An undecomino in the magnetic field B = 1.5

· · · ■ · ·
· ■ ■ ■ · ·
■ ■ ■ ■ ■ ■
■ · · · · ·

These unit squares have the origin at the picture's lower left corner. Bound the lowest eigenvalue λ₁ of the continuum (−i∇ − A)², with curl A = B and hard walls.

Bounds, including that on |A|, are rounded outwards (lower ones down, upper ones up). Percentages come from the printed bounds.

The flux is 1.5×11/2π = 2.63 quanta. Take A = B(0.1x − 0.7y + 1.1, 0.3x − 0.1y − 0.7).

hull corner | A/B | squared
(0, 2) | (−0.3, −0.9) | 0.9
(0, 0) | (1.1, −0.7) | 1.7
(1, 0) | (1.2, −0.4) | 1.6
(6, 1) | (1, 1) | 2
(6, 2) | (0.3, 0.9) | 0.9
(4, 4) | (−1.3, 0.1) | 1.7
(3, 4) | (−1.4, −0.2) | 2
(1, 3) | (−0.9, −0.7) | 1.3

So |A| ≤ 1.42B, and by the triangle inequality no √λₙ moves faster than 1.42 per unit of B. If the bound so carried for level n exceeds Ritz value n − 1, Lehmann–Goerisch restores tight lower bounds below n. Each step thus spends at least one level. At B = 0, where Lehmann–Goerisch starts the chain from Liu's bound on a higher level, 3.3570 ≤ λ₁ ≤ 3.3573. Each row carries one bound to the next field, checks it against the Ritz value below it, and encloses λ₁ there.

at the old B | new B | carried bound | Ritz | λ₁
λ₂₁ ≥ 34.56 | 0.14 | (√34.56 − 0.1988)² ≥ 32.26 | λ₂₀ ≤ 31.79 | 3.358 to 3.360
λ₂₀ ≥ 31.50 | 0.15 | (√31.50 − 0.0142)² ≥ 31.34 | λ₁₉ ≤ 30.95 | 3.359 to 3.360
λ₁₉ ≥ 30.71 | 0.16 | (√30.71 − 0.0142)² ≥ 30.55 | λ₁₈ ≤ 30.23 | 3.359 to 3.360
λ₁₈ ≥ 30.04 | 0.19 | (√30.04 − 0.0426)² ≥ 29.57 | λ₁₇ ≤ 29.21 | 3.360 to 3.361
λ₁₇ ≥ 28.96 | 0.41 | (√28.96 − 0.3124)² ≥ 25.69 | λ₁₆ ≤ 25.43 | 3.372 to 3.374
λ₁₆ ≥ 25.24 | 0.42 | (√25.24 − 0.0142)² ≥ 25.09 | λ₁₅ ≤ 24.84 | 3.373 to 3.374
λ₁₅ ≥ 24.68 | 0.44 | (√24.68 − 0.0284)² ≥ 24.39 | λ₁₄ ≤ 24.19 | 3.375 to 3.376
λ₁₄ ≥ 24.07 | 0.53 | (√24.07 − 0.1278)² ≥ 22.83 | λ₁₃ ≤ 22.67 | 3.383 to 3.384
λ₁₃ ≥ 22.44 | 0.68 | (√22.44 − 0.213)² ≥ 20.46 | λ₁₂ ≤ 20.31 | 3.400 to 3.401
λ₁₂ ≥ 20.25 | 0.76 | (√20.25 − 0.1136)² ≥ 19.24 | λ₁₁ ≤ 19.10 | 3.411 to 3.412
λ₁₁ ≥ 19.05 | 0.92 | (√19.05 − 0.2272)² ≥ 17.11 | λ₁₀ ≤ 16.98 | 3.436 to 3.437
λ₁₀ ≥ 16.92 | 0.97 | (√16.92 − 0.071)² ≥ 16.34 | λ₉ ≤ 16.17 | 3.444 to 3.446
λ₉ ≥ 16.12 | 1.08 | (√16.12 − 0.1562)² ≥ 14.89 | λ₈ ≤ 14.77 | 3.465 to 3.467
λ₈ ≥ 14.70 | 1.22 | (√14.70 − 0.1988)² ≥ 13.21 | λ₇ ≤ 13.05 | 3.495 to 3.497
λ₇ ≥ 13.00 | 1.32 | (√13.00 − 0.142)² ≥ 11.99 | λ₆ ≤ 11.95 | 3.519 to 3.520
λ₆ ≥ 11.87 | 1.42 | (√11.87 − 0.142)² ≥ 10.91 | λ₅ ≤ 10.81 | 3.544 to 3.545
λ₅ ≥ 10.72 | 1.47 | (√10.72 − 0.071)² ≥ 10.26 | λ₄ ≤ 10.09 | 3.557 to 3.559
λ₄ ≥ 10.01 | 1.5 | (√10.01 − 0.0426)² ≥ 9.742 | λ₃ ≤ 8.956 | 3.56602 to 3.56637

After 18 steps with 1661 quintic functions (9.4 s), 3.56602 ≤ λ₁ ≤ 3.56637, a width of 0.17% of the magnetic shift, which is about 3.56637 − 3.3570 = 0.20937. Also 5.968 ≤ λ₂ ≤ 5.971 and 8.936 ≤ λ₃ ≤ 8.956. The Landau bound λ₁ ≥ B reaches 42% of λ₁, and the diamagnetic bound, which is the field-free 3.3570, reaches 94%. Uncertified, the field-free state has the position covariance C ≈ [0.359, 0.015; 0.015, 0.142], so its shift B² det C/tr C ≈ 0.228 in the best linear gauge is 1.09 times the true one.